Local energies for the Bose–Hubbard model on a graph of seven sites and eight bonds

The bonds ⟨ij⟩ are 1–2, 2–3, 2–4, 2–5, 3–6, 4–6, 5–6, 6–7. N bosons have H = −Σ t(bᵢ†bⱼ + bⱼ†bᵢ) + Σ U nᵢ(nᵢ − 1)/2. Enclose the lowest eigenvalue E₀ for
  (a) N = 2; t = 1; U = 8 on sites 3, 4, 5 and 12 elsewhere
  (b) N = 2; t = 1; U = 6 on sites 3, 4, 5 and 12 elsewhere
  (c) N = 2; t = 1; U = 6

Bounds are rounded outwards (lower ones down, upper ones up). Percentages come from the rounded numbers as printed.

(a) Use the symmetric wavefunction ψ of the N positions, labelled by the sites' occupations. A hop from a site with n bosons then carries a factor n. No off-diagonal element is positive, so by Perron–Frobenius some ground state is nonnegative and has every symmetry. Up to the site permutations (3 4 5), (3 4) and (1 7)(2 6), the amplitudes (with their weights) are ψ₁ on 2000000 (2), ψ₂ on 1100000 (4), ψ₃ on 1010000 (12), ψ₄ on 1000010 (4), ψ₅ on 1000001 (2), ψ₆ on 0200000 (2), ψ₇ on 0110000 (12), ψ₈ on 0100010 (2), ψ₉ on 0020000 (3), ψ₁₀ on 0011000 (6). The weight w counts the configurations that share an amplitude, times N!/Π nᵢ!. H is symmetric for the squared norm Σ wψ², and ⟨H⟩ = Σ wψ(Hψ)/Σ wψ². On the amplitudes, H acts as
  (Hψ)₁ = 12ψ₁ − 2ψ₂
  (Hψ)₂ = −ψ₁ − 3ψ₃ − ψ₆
  (Hψ)₃ = −ψ₂ − ψ₄ − ψ₇
  (Hψ)₄ = −3ψ₃ − ψ₅ − ψ₈
  (Hψ)₅ = −2ψ₄
  (Hψ)₆ = −2ψ₂ + 12ψ₆ − 6ψ₇
  (Hψ)₇ = −ψ₃ − ψ₆ − ψ₈ − ψ₉ − 2ψ₁₀
  (Hψ)₈ = −2ψ₄ − 6ψ₇
  (Hψ)₉ = −4ψ₇ + 8ψ₉
  (Hψ)₁₀ = −4ψ₇
The row sums are 10, −5, −3, −5, −2, 4, −6, −8, 4, −4, so E₀ ≥ −8 (Gershgorin).

For any positive ψ, the lowest level is a weighted average of the entry-by-entry ratios Hψ/ψ, as the overlap of ψ with that nonnegative ground state shows. So the least ratio is a lower bound (Barta), while ⟨H⟩ is an upper bound. ψ = (1, 2, 2, 3, 2, 2, 4, 6, 2, 4) gives Hψ = (8, −9, −9, −14, −6, −4, −20, −30, 0, −16), with ratios of about 8, −4.5, −4.5, −4.67, −3, −2, −5, −5, 0, −4. The least gives E₀ ≥ −5, and ⟨H⟩ = (16 − 72 − 216 − 168 − 24 − 16 − 960 − 360 − 384)/(2 + 16 + 48 + 36 + 8 + 8 + 192 + 72 + 12 + 96) = −156/35 ≤ −4.4571.

ψ = (1, 4, 4, 6, 3, 4, 8, 13, 3, 7) gives Hψ = (4, −17, −18, −28, −12, −8, −38, −60, −8, −32), with ratios of about 4, −4.25, −4.5, −4.67, −4, −2, −4.75, −4.62, −2.67, −4.57. The least gives E₀ ≥ −19/4 = −4.75, and ⟨H⟩ = (8 − 272 − 864 − 672 − 72 − 64 − 3648 − 1560 − 72 − 1344)/(2 + 64 + 192 + 144 + 18 + 32 + 768 + 338 + 27 + 294) = −8560/1879 ≤ −4.5556.

Hence −4.75 ≤ E₀ ≤ −4.5556, a gap of 4.3% of the trial energy's depth below the best unsymmetrized configuration (at 0). Numerically (uncertified) E₀ ≈ −4.5764, so the lower bound has 89% of the slack.

(b) Now
  (Hψ)₁ = 12ψ₁ − 2ψ₂
  (Hψ)₂ = −ψ₁ − 3ψ₃ − ψ₆
  (Hψ)₃ = −ψ₂ − ψ₄ − ψ₇
  (Hψ)₄ = −3ψ₃ − ψ₅ − ψ₈
  (Hψ)₅ = −2ψ₄
  (Hψ)₆ = −2ψ₂ + 12ψ₆ − 6ψ₇
  (Hψ)₇ = −ψ₃ − ψ₆ − ψ₈ − ψ₉ − 2ψ₁₀
  (Hψ)₈ = −2ψ₄ − 6ψ₇
  (Hψ)₉ = −4ψ₇ + 6ψ₉
  (Hψ)₁₀ = −4ψ₇
The row sums are 10, −5, −3, −5, −2, 4, −6, −8, 2, −4, so E₀ ≥ −8.

ψ = (1, 2, 2, 3, 2, 2, 4, 6, 2, 4) gives Hψ = (8, −9, −9, −14, −6, −4, −20, −30, −4, −16), with ratios of about 8, −4.5, −4.5, −4.67, −3, −2, −5, −5, −2, −4. The least gives E₀ ≥ −5, and ⟨H⟩ = (16 − 72 − 216 − 168 − 24 − 16 − 960 − 360 − 24 − 384)/(2 + 16 + 48 + 36 + 8 + 8 + 192 + 72 + 12 + 96) = −1104/245 ≤ −4.5061.

ψ = (1, 4, 4, 6, 3, 4, 8, 13, 3, 7) gives Hψ = (4, −17, −18, −28, −12, −8, −38, −60, −14, −32), with ratios of about 4, −4.25, −4.5, −4.67, −4, −2, −4.75, −4.62, −4.67, −4.57. The least gives E₀ ≥ −19/4 = −4.75, and ⟨H⟩ = (8 − 272 − 864 − 672 − 72 − 64 − 3648 − 1560 − 126 − 1344)/(2 + 64 + 192 + 144 + 18 + 32 + 768 + 338 + 27 + 294) = −8614/1879 ≤ −4.5843.

Hence −4.75 ≤ E₀ ≤ −4.5843, a gap of 3.6% of the trial energy's depth below the best unsymmetrized configuration (at 0). Numerically E₀ ≈ −4.6020, so the lower bound has 89% of the slack.

(c) Now
  (Hψ)₁ = 6ψ₁ − 2ψ₂
  (Hψ)₂ = −ψ₁ − 3ψ₃ − ψ₆
  (Hψ)₃ = −ψ₂ − ψ₄ − ψ₇
  (Hψ)₄ = −3ψ₃ − ψ₅ − ψ₈
  (Hψ)₅ = −2ψ₄
  (Hψ)₆ = −2ψ₂ + 6ψ₆ − 6ψ₇
  (Hψ)₇ = −ψ₃ − ψ₆ − ψ₈ − ψ₉ − 2ψ₁₀
  (Hψ)₈ = −2ψ₄ − 6ψ₇
  (Hψ)₉ = −4ψ₇ + 6ψ₉
  (Hψ)₁₀ = −4ψ₇
The row sums are 4, −5, −3, −5, −2, −2, −6, −8, 2, −4, so E₀ ≥ −8.

ψ = (1, 2, 2, 3, 2, 3, 4, 6, 2, 4) gives Hψ = (2, −10, −9, −14, −6, −10, −21, −30, −4, −16), with ratios of about 2, −5, −4.5, −4.67, −3, −3.33, −5.25, −5, −2, −4. The least gives E₀ ≥ −21/4 = −5.25, and ⟨H⟩ = (4 − 80 − 216 − 168 − 24 − 60 − 1008 − 360 − 24 − 384)/(2 + 16 + 48 + 36 + 8 + 18 + 192 + 72 + 12 + 96) = −4.64.

ψ = (2, 6, 6, 9, 4, 8, 12, 19, 5, 10) gives Hψ = (0, −28, −27, −41, −18, −36, −58, −90, −18, −48), with ratios of about 0, −4.67, −4.5, −4.56, −4.5, −4.5, −4.83, −4.74, −3.6, −4.8. The least gives E₀ ≥ −29/6 ≥ −4.8334, and ⟨H⟩ = (−672 − 1944 − 1476 − 144 − 576 − 8352 − 3420 − 270 − 2880)/(8 + 144 + 432 + 324 + 32 + 128 + 1728 + 722 + 75 + 600) ≤ −4.7064.

Hence −4.8334 ≤ E₀ ≤ −4.7064, a gap of 2.7% of the trial energy's depth below the best unsymmetrized configuration (at 0). Numerically E₀ ≈ −4.7175, so the lower bound has 91% of the slack.